Do 5dπ and 5gγ cross in Li²⁺ beside an antiproton?

An electron in ℝ³ has H = −½Δ − 3/r_A + 1/r_B in atomic units, with A and B fixed R apart. In ξ = (r_A+r_B)/R and η = (r_B−r_A)/R, the level 5dπ has axial angular momentum m = 1, 2 nodes in ξ and one node in η, and 5gγ has m = 4, no node in ξ and no node in η (the names are those of the united atom). Are their energies E(R) ever equal?

Bounds are rounded outwards (lower ones down, upper ones up). The column "apart by at least" and the percentage come from the printed bounds.

5dπ starts from charge 2's 5d as −2/25 + 0.0009143R². At large R, 5dπ becomes A's n = 5 parabolic state with n₁ = 2, n₂ = 1, at −9/50. There it is about −9/50 + 1/R − 5/(2R²).
5gγ starts from charge 2's 5g as −2/25 − 0.0003879R². At large R, 5gγ becomes A's n = 5 parabolic state with n₁ = 0, n₂ = 0, at −9/50. There it is about −9/50 + 1/R.
These series put 5gγ lower at small R and 5dπ lower at large R.

With E = −2p²/R², 2r_Ar_B(H−E) is the sum of X = −∂(ξ²−1)∂ + m²/(ξ²−1) + p²(ξ²−1) − 2Rξ on ξ > 1 and Y = −∂(1−η²)∂ + m²/(1−η²) + p²(1−η²) − 4Rη on |η| < 1. 5gγ pairs X's lowest eigenvalue α with Y's lowest β, and 5dπ the third with the second. As α + β grows with p and vanishes at the level, a level is above a trial energy exactly when its α + β > 0 there. On Laguerre and Legendre series, X and Y are diagonal plus a sum of squares. Dropping the squares beyond a cut gives exact floors under α and β, and zeroing the coefficients beyond it gives ceilings.
At R = 2.5 and p = 0.506, 5gγ has α ≤ −19.46 and β ≤ 19.35, so α + β ≤ −0.11; 5dπ has α ≥ −6.01 and β ≥ 6.05, so α + β ≥ 0.04. So 5gγ < −2(0.506/2.5)² < 5dπ.
At R = 4 and p = 0.835, 5gγ has α ≥ −18.1 and β ≥ 18.4, so α + β ≥ 0.3; 5dπ has α ≤ −5.27 and β ≤ 5.05, so α + β ≤ −0.22. So 5dπ < −2(0.835/4)² < 5gγ.
Hence they cross between 2.5 and 4. At 4, cuts at N Laguerre and L Legendre terms give:
N | L | 5dπ | 5gγ | apart by at least | time
4 | 3 | [−0.117, −0.076] | [−0.088, −0.085] | overlap | 10 ms
5 | 5 | [−0.0920, −0.0883] | [−0.0859, −0.0858] | 0.0024 | 10 ms
6 | 7 | [−0.08853, −0.08851] | [−0.08586, −0.08585] | 0.00265 | 10 ms

Bisecting [2.5, 4], with cuts that enclose each level to 1/30 of their difference before rounding:
R | 5gγ | 5dπ | lower | N, L (each the larger of the two levels')
3 | [−0.08339, −0.08337] | [−0.08360, −0.08359] | 5dπ | 7, 7
2.8 | [−0.08297, −0.08295] | [−0.08275, −0.08274] | 5gγ | 8, 7
2.9 | [−0.08316486, −0.08316485] | [−0.08316440, −0.08316439] | 5gγ | 10, 8
2.95 | [−0.08328, −0.08327] | [−0.08338, −0.08337] | 5dπ | 8, 7
2.92 | [−0.083208, −0.083207] | [−0.083251, −0.083249] | 5dπ | 8, 7
2.91 | [−0.083187, −0.083185] | [−0.083208, −0.083206] | 5dπ | 8, 7
2.905 | [−0.083176, −0.083175] | [−0.083186, −0.083185] | 5dπ | 8, 7
A crossing lies in [2.9, 2.905], a range of 0.17%. The product RE falls as R grows, by the virial theorem, so the energy there is between 2.905×(−0.083176)/2.9 ≥ −0.08332 and 2.9×(−0.083164)/2.905 ≤ −0.08302, using long cuts for 5gγ's floor at 2.905 and its ceiling at 2.9.

There, uncertified, 5gγ has kinetic energy 0.0893, ⟨ξ⟩ = 7.62 and ⟨η⟩ = 0.20 in its eigenfunctions of X and Y, and 5dπ has 0.0955, 4.57 and 0.18, so the slopes differ by 0.0062/2.90 ≈ 0.0021.

Since RE falls, on a stretch [x, y] the difference 5gγ − 5dπ is at least (y × 5gγ's floor at y − x × 5dπ's ceiling at x)/y:
on [7.65, 8], (7.65×0.1059 − 8×0.0997)/8 ≥ 0.00156;
on [7.32, 7.65], (7.32×0.1045 − 7.65×0.0984)/7.65 ≥ 0.00159;
on [7, 7.32], (7×0.1031 − 7.32×0.0971)/7.32 ≥ 0.00149;
on [6.7, 7], (6.7×0.1018 − 7×0.0959)/7 ≥ 0.00153;
on [6.42, 6.7], (6.42×0.1005 − 6.7×0.0948)/6.7 ≥ 0.00150;
on [6.16, 6.42], (6.16×0.0993 − 6.42×0.0938)/6.42 ≥ 0.00147;
on [5.91, 6.16], (5.91×0.0981 − 6.16×0.0929)/6.16 ≥ 0.00121;
on [4, 4.078], (4×0.0885 − 4.078×0.0861)/4.078 ≥ 0.000707.
With 12 more such stretches, not shown, that excludes a crossing from 4 to 8.